An electron in a spherical shell with a metal core: local-energy bounds

In effective atomic units, H = −½∇² − 1.5/(r² − 9) acts in the 3D continuum region 3 < r < 6, with ψ = 0 on both walls. The potential is the attraction to the electron's image in a grounded metal core. Bound E, the lowest level with ℓ = 1, from both sides. Levels are counted within that sector.

Bounds are rounded outwards (lower ones down, upper ones up). Gaps come from the printed numbers.

Put r = 3 + 3x and write the radial function as f(x)/r. On 0 < x < 1,
  Hf = [−(2x + 5x² + 4x³ + x⁴)f″ − (3 + 2x + x²)f]/(36x + 90x² + 72x³ + 18x⁴).
The boundary conditions are f(0) = 0 and f(1) = 0. If f > 0 inside, E lies between the extremes of the local energy e = Hf/f (Barta). For e to stay finite, f needs f″(0) = −(3/2)f′(0) and f″(1) = 0.

Degree 4 allows:
  f = x(1 − x)(4 + x − 2x²) = 4x − 3x² − 3x³ + 2x⁴,
  f′ = 4 − 6x − 9x² + 8x³,
  f″ = −6 − 18x + 24x²,
  (36x + 90x² + 72x³ + 18x⁴)·Hf = 67x² + 77x³ − 39x⁴ − 79x⁵ − 26x⁶,
  e = (67 + 144x + 105x² + 26x³)/(144 + 396x + 306x² − 36x³ − 126x⁴ − 36x⁵).
Expand both polynomials in x^j(1 − x)^(5 − j):
j | numerator | denominator | ratio
0 | 67 | 144 | 0.465
1 | 479 | 1116 | 0.429
2 | 1351 | 3330 | 0.406
3 | 1875 | 4698 | 0.399
4 | 1278 | 3024 | 0.423
5 | 342 | 648 | 0.528
The denominators are positive, so f has no other zero and e is a weighted mean of the ratios. Rows 3 and 5 prove 0.399 ≤ E ≤ 0.528.

Degree 8 does better:
  f = x(1 − x)(180 + 45x − 68x² − 63x³ + 40x⁴ − 2x⁶) = 180x − 135x² − 113x³ + 5x⁴ + 103x⁵ − 40x⁶ − 2x⁷ + 2x⁸,
  f′ = 180 − 270x − 339x² + 20x³ + 515x⁴ − 240x⁵ − 14x⁶ + 16x⁷,
  f″ = −270 − 678x + 60x² + 2060x³ − 1200x⁴ − 84x⁵ + 112x⁶,
  (36x + 90x² + 72x³ + 18x⁴)·Hf = 2751x² + 4779x³ − 1092x⁴ − 7668x⁵ − 2223x⁶ + 2919x⁷ + 1014x⁸ − 366x⁹ − 114x¹⁰,
  e = (917 + 2510x + 2146x² − 410x³ − 1151x⁴ − 178x⁵ + 160x⁶ + 38x⁷)/(2160 + 5940x + 4854x² − 636x³ − 2772x⁴ − 720x⁵ + 558x⁶ + 180x⁷ − 48x⁸ − 12x⁹).
Expand both polynomials in x^j(1 − x)^(9 − j):
j | numerator | denominator | ratio
0 | 917 | 2160 | 0.424537
1 | 10763 | 25380 | 0.424074
2 | 55238 | 130134 | 0.424470
3 | 161920 | 381102 | 0.424873
4 | 297557 | 700146 | 0.424993
5 | 354269 | 833730 | 0.424921
6 | 272436 | 641208 | 0.424879
7 | 130148 | 306288 | 0.424920
8 | 34984 | 82368 | 0.424728
9 | 4032 | 9504 | 0.424242
Rows 1 and 4 prove 0.424074 ≤ E ≤ 0.424993. Subdivision sharpens that to 0.424242 ≤ E ≤ 0.424893, with e least at x = 1.

The next level in the sector is Δ ≈ 1.59 higher. Polynomials fitted to flatten e about a numerical solution's energy, checked exactly, give:
degree | lower | upper | gap/Δ | seconds
6 | 0.4219 | 0.4279 | 0.0038 | 0.007
8 | 0.42472 | 0.42487 | 9.4e-5 | 0.01
10 | 0.4247909 | 0.4247984 | 4.7e-6 | 0.01
12 | 0.42479443 | 0.42479474 | 1.9e-7 | 0.02

At E ≈ 0.4248 the eigenfunction's series begins x − 0.75x² − 0.629x³ + 0.0200x⁴ + 0.626x⁵, and f/180 begins x − 0.75x² − 0.628x³ + 0.0278x⁴ + 0.572x⁵. The printed f of degree 8 has ⟨r⟩ ≈ 4.441, against 4.441 for the eigenfunction (both uncertified). Its bounds are 4.1e-4 Δ apart, while its mean energy is only 3.2e-9 Δ above E (from unrounded values).

Local-energy bounds on the lowest level at four values of ℓ:
ℓ | lower | upper
0 | 0.3715 | 0.3716
1 | 0.4247 | 0.4248
2 | 0.5306 | 0.5307
3 | 0.6877 | 0.6878
So E lies above the lowest level of ℓ = 0, and below every level of ℓ = 2 and 3.